Inner projections for two particles on a 4-sphere, with Lorentzian repulsion

Two spin-½ fermions on the surface of a 4-sphere in ℝ⁵ have H = −½(∇₁² + ∇₂²) + V, with V = 10/(1 + r²) along the chord r, for unit radius. E is the lowest level of symmetry ³D°, whose states are functions of r times (x₁y₂ − x₂y₁)(z₁ + z₂) + (x₁z₂ − x₂z₁)(y₁ + y₂).

Bounds are rounded outwards (lower ones down, upper ones up). Gaps come from the printed numbers.

Write the state as f(r) times the free state with orbital momenta 1 and 2. On f, H = 7 + K + V, and means ⟨…⟩ have the weight r⁵(4 − r²)³ on [0, 2]. Here Krᵏ = ¼k(k + 12) rᵏ − k(k + 4) rᵏ⁻², so Kr² = −12 + 7r² and Kr³ = −21r + (45/4)r³. Its levels are 0, 7, 16, … ⟨Krᵏ⟩ = 0 and ⟨r⟩ = 1280/1001 give ⟨r²⟩ = 12/7, ⟨r³⟩ = 1024/429, ⟨r⁴⟩ = 24/7, ⟨r⁵⟩ = 12288/2431, ⟨r⁶⟩ = 160/21, ⟨r⁷⟩ = 49152/4199 and ⟨r⁸⟩ = 128/7.

Schwarz's inequality gives V ≥ |g⟩⟨g|/⟨g²/V⟩ for any g. Choosing g = (K − ε)f makes this weaker repulsion solvable: it lifts as many of K's levels above ε as the quadratic form G = ⟨fg⟩ + ⟨g²/V⟩ has negative directions. Try f = 1, with Kf = 0 and 1/V = (1 + r²)/10:
⟨(1 + r²)f²⟩ = ⟨1 + r²⟩ = 1 + 12/7 = 19/7.
So G = (19/70)ε² − ε, negative from 0 to 3.684. Hence E − 7 ≥ 3.684.

At ε = 3.803, one level must be lifted:
f = 1 + 0.52r² − 0.089r³
g = −10.043 + 1.869r + 1.66244r² − 0.662783r³
⟨fg⟩ ≈ ⟨−10.043 + 1.869r − 3.55992r² + 1.202924r³ + 0.6981278r⁴ − 0.4926043r⁵ + 0.05898769r⁶⟩ ≈ −10.53144
⟨g²/V⟩ ≈ ⟨10.08618 − 3.754073r + 7.096324r² − 1.801387r³ − 2.961238r⁴ + 1.732319r⁵ + 0.07255052r⁶ − 0.2203674r⁷ + 0.04392813r⁸⟩ ≈ 10.53111.
G ≈ −0.00033 < 0, so E − 7 ≥ 3.803. Bazley's projection on 1, 2, 4 and 8 of K's eigenfunctions gives 3.684, 3.7991, 3.803132 and 3.803159667.

Building f from the first n of 1, r², r³, …, with Rayleigh–Ritz in the same, encloses E − 7. Gaps are relative to V's shift of this level, about 3.80.
n | lower | upper | gap | time
2 | 3.7991 | 3.8046 | 0.14% | 8 ms
3 | 3.803112 | 3.803168 | 0.0015% | 40 ms
4 | 3.8031582 | 3.8031599 | 4.5×10⁻⁵% | 20 ms
6 | 3.803159621 | 3.803159676 | 1.4×10⁻⁶% | 20 ms
So, with Bazley's lower bound, 10.803159667 ≤ E ≤ 10.803159676.